Lower bounds from smaller clusters, for p K⁺ π⁻ μ⁻

Four point charges move in continuous three-dimensional space, with H = Σ pᵢ²/2mᵢ + Σᵢ<ⱼ qᵢqⱼ/rᵢⱼ and ħ = 1. Particles 1 to 4 are p, K⁺, π⁻, μ⁻, with charges +1, +1, −1, −1 and masses 8.88, 4.672, 1.321, 1 in muon masses, so that energies are in muonic hartree. Only Coulomb forces act, and nothing decays. E is the bottom of the spectrum, at zero total momentum. Labels such as 13 name groups of particles. Bound E by splitting H.

Bounds are rounded outwards (lower ones down, upper ones up), with each ν in the sums over pairs rounded down. Gaps, and percentages of them, come from the printed numbers.

If H is split into pieces, E is at least the sum of their ground energies. An attraction −g/r with kinetic energy νk²/2, where the momentum k is conjugate to the separation, has the ground energy −g²/(2ν). An isolated pair has ν = 1/mᵢ + 1/mⱼ:
attracting pairs | g | ν | energy alone
13 | 1 | 1/8.88 + 1/1.321 | −0.5750
14 | 1 | 1/8.88 + 1 | −0.4494
23 | 1 | 1/4.672 + 1/1.321 | −0.5149
24 | 1 | 1/4.672 + 1 | −0.4118

Drop the repulsions (12, 34) and divide each particle's kinetic energy equally among its attractions. Rounded down, the pairs get ν₁₃ = 0.4348; ν₁₄ = 0.5563; ν₂₃ = 0.4855; ν₂₄ = 0.6070, so E ≥ −½[1/0.4348 + 1/0.5563 + 1/0.4855 + 1/0.6070] ≥ −3.9024. Better, particle 1 gives 0.74 to 13 and 0.26 to 14; 2 gives 0.94 to 23 and 0.06 to 24; 3 gives 0.58 to 13 and 0.42 to 23; 4 gives 0.49 to 14 and 0.51 to 24. Then ν₁₃ = 0.5223; ν₁₄ = 0.5192; ν₂₃ = 0.5191; ν₂₄ = 0.5228, and E ≥ −½[1/0.5223 + 1/0.5192 + 1/0.5191 + 1/0.5228] ≥ −3.8400.

At zero total momentum p₁ can be eliminated, and any combination Σcₙpₙ with cⱼ − cᵢ = 1 (and c₁ = 0) is conjugate to the separation of i and j. A semidefinite program picks
k₁₃ = 0.352p₂ + p₃ + 0.193p₄, ν₁₃ = 0.625
k₁₄ = 0.266p₂ + 0.143p₃ + p₄, ν₁₄ = 0.726
k₂₃ = −0.424p₂ + 0.576p₃ − 0.148p₄, ν₂₃ = 0.663
k₂₄ = −0.322p₂ − 0.109p₃ + 0.678p₄, ν₂₄ = 0.755
To three decimals, Σνk² is 0.326p₂² + 0.869p₃² + 1.111p₄² + 0.224p₂·p₃ + 0.225p₂·p₄ + 0.224p₃·p₄, and twice the kinetic energy is 0.327p₂² + 0.87p₃² + 1.113p₄² + 0.225p₂·p₃ + 0.225p₂·p₄ + 0.225p₃·p₄. Unrounded, the latter minus the former is positive semidefinite. So E ≥ −½[1/0.625 + 1/0.726 + 1/0.663 + 1/0.755] ≥ −2.9052.

A triple can also keep part of a repulsion. Each takes a positive part of the kinetic form, which fixes its three ν (rounded here, with their shares of the isolated values; the rest of each is spent in triples that lack that pair). Its energy is at least inf (hφ)/φ for its Hamiltonian h and any φ > 0 (Barta). Here log φ is a polynomial of 255 terms in compactified distances, and Bernstein expansions verify the infimum. With optimized shares:
134: potential −0.45/r₁₃ − 0.48/r₁₄ + 0.51/r₃₄, with ν₁₃ = 0.3297 (38%), ν₁₄ = 0.3733 (34%), ν₃₄ = 0.2003 (11%). Its pair 14 alone would have −0.3086, and the triple is above −0.31242.
234: potential −0.41/r₂₃ − 0.45/r₂₄ + 0.49/r₃₄, with ν₂₃ = 0.3279 (34%), ν₂₄ = 0.3946 (33%), ν₃₄ = 0.0844 (4.8%). Its pair 24 alone would have −0.2566, and the triple is above −0.25919.
123: potential −0.55/r₁₃ − 0.59/r₂₃ + 0.59/r₁₂, with ν₁₃ = 0.4967 (57%), ν₂₃ = 0.5645 (58%), ν₁₂ = 0.0153 (4.7%). Its pair 23 alone would have −0.3083, and the triple is above −0.34668.
124: potential −0.52/r₁₄ − 0.55/r₂₄ + 0.41/r₁₂, with ν₁₄ = 0.6569 (59%), ν₂₄ = 0.7057 (58%), ν₁₂ = 0.0124 (3.8%). Its pair 24 alone would have −0.2143, and the triple is above −0.29858.
So E ≥ −0.31242 − 0.25919 − 0.34668 − 0.29858 ≥ −1.2169.

Alternatively, keep all six forces. At each distance R of its nuclei, a hydrogen molecule's electrons lie above the clamped curve W(R), which includes 1/R and is bounded below separately. Let −ε(s) be the resulting lower bound on the nuclear motion sk²/2 + W, so that ε(0) = 1.1746. Let 3 and 4 play the molecule's electrons, with an inverse mass of at least a = 0.757, and keep only the relative motion of 1 and 2, whose inverse masses, rounded down, add up to ν = 0.3266. Scaling gives s = ν/a ≥ 0.43, and E ≥ −ε/a = −1.0259/0.757 ≥ −1.3553. Better, give a share θ of the whole potential to this molecule, with a = 0.757, and the rest to a second, of opposite charges, in which 1 and 2 play the electrons, with inverse mass b = 0.1126. What is left lets the nuclei vibrate with s = (0.3266 − 2b)/a ≥ 0.13 and (1.757 − 2a)/b ≥ 2.1. So E ≥ −1.0792θ²/a − 1.0118(1 − θ)²/b, whose maximum, near θ = 0.863, is at least −1.2305. The value ε = 1.0118 isn't set by the well, but is all that is proved about W beyond R = 170.

From above, 200 correlated Gaussians give E ≤ −1.0341, in ball arithmetic. Relative to that energy:
pieces | E ≥ | gap | seconds
pairs, equal shares | −3.9024 | 277% | –
pairs, tuned shares | −3.8400 | 271% | –
pairs, mixed momenta | −2.9052 | 181% | 0.03
triples | −1.2169 | 18% | 81
one hydrogen molecule | −1.3553 | 31% | –
two hydrogen molecules | −1.2305 | 19% | –
Thus −1.2169 ≤ E ≤ −1.0341, from the row for triples. Triples close 90% of the gap that pairs leave.

The rest is uncertified. The triples' own trial energies add up to −1.2086, so up to about 4.5% of their gap comes from bounding them, and the rest from the splitting. With the repulsions dropped, the best triples would give about −2.78. In the Gaussian state the repulsion is 0.511 (12) and 0.463 (34), or 52% of the pairs' gap of 1.8711. Each triple's mean in that state exceeds its bound. The last column is the loss, relative to |E|, of the best splitting without that triple and its copies.
triple | mean | excess, over all copies | loss without it
134 | −0.25159 | 0.06083 | 17%
234 | −0.19635 | 0.06284 | 16%
123 | −0.31895 | 0.02773 | 38%
124 | −0.26724 | 0.03134 | 24%

The relaxations' optimal ⟨1/r⟩, beside the Gaussian state's:
pairs | coupling | pairs' optimum | triples' optimum | Gaussians
12 | +1 | dropped | 0.48 | 0.511
13 | −1 | 1.60 | 0.90 | 0.910
14 | −1 | 1.38 | 0.76 | 0.684
23 | −1 | 1.51 | 0.81 | 0.754
24 | −1 | 1.32 | 0.73 | 0.694
34 | +1 | dropped | 0.30 | 0.463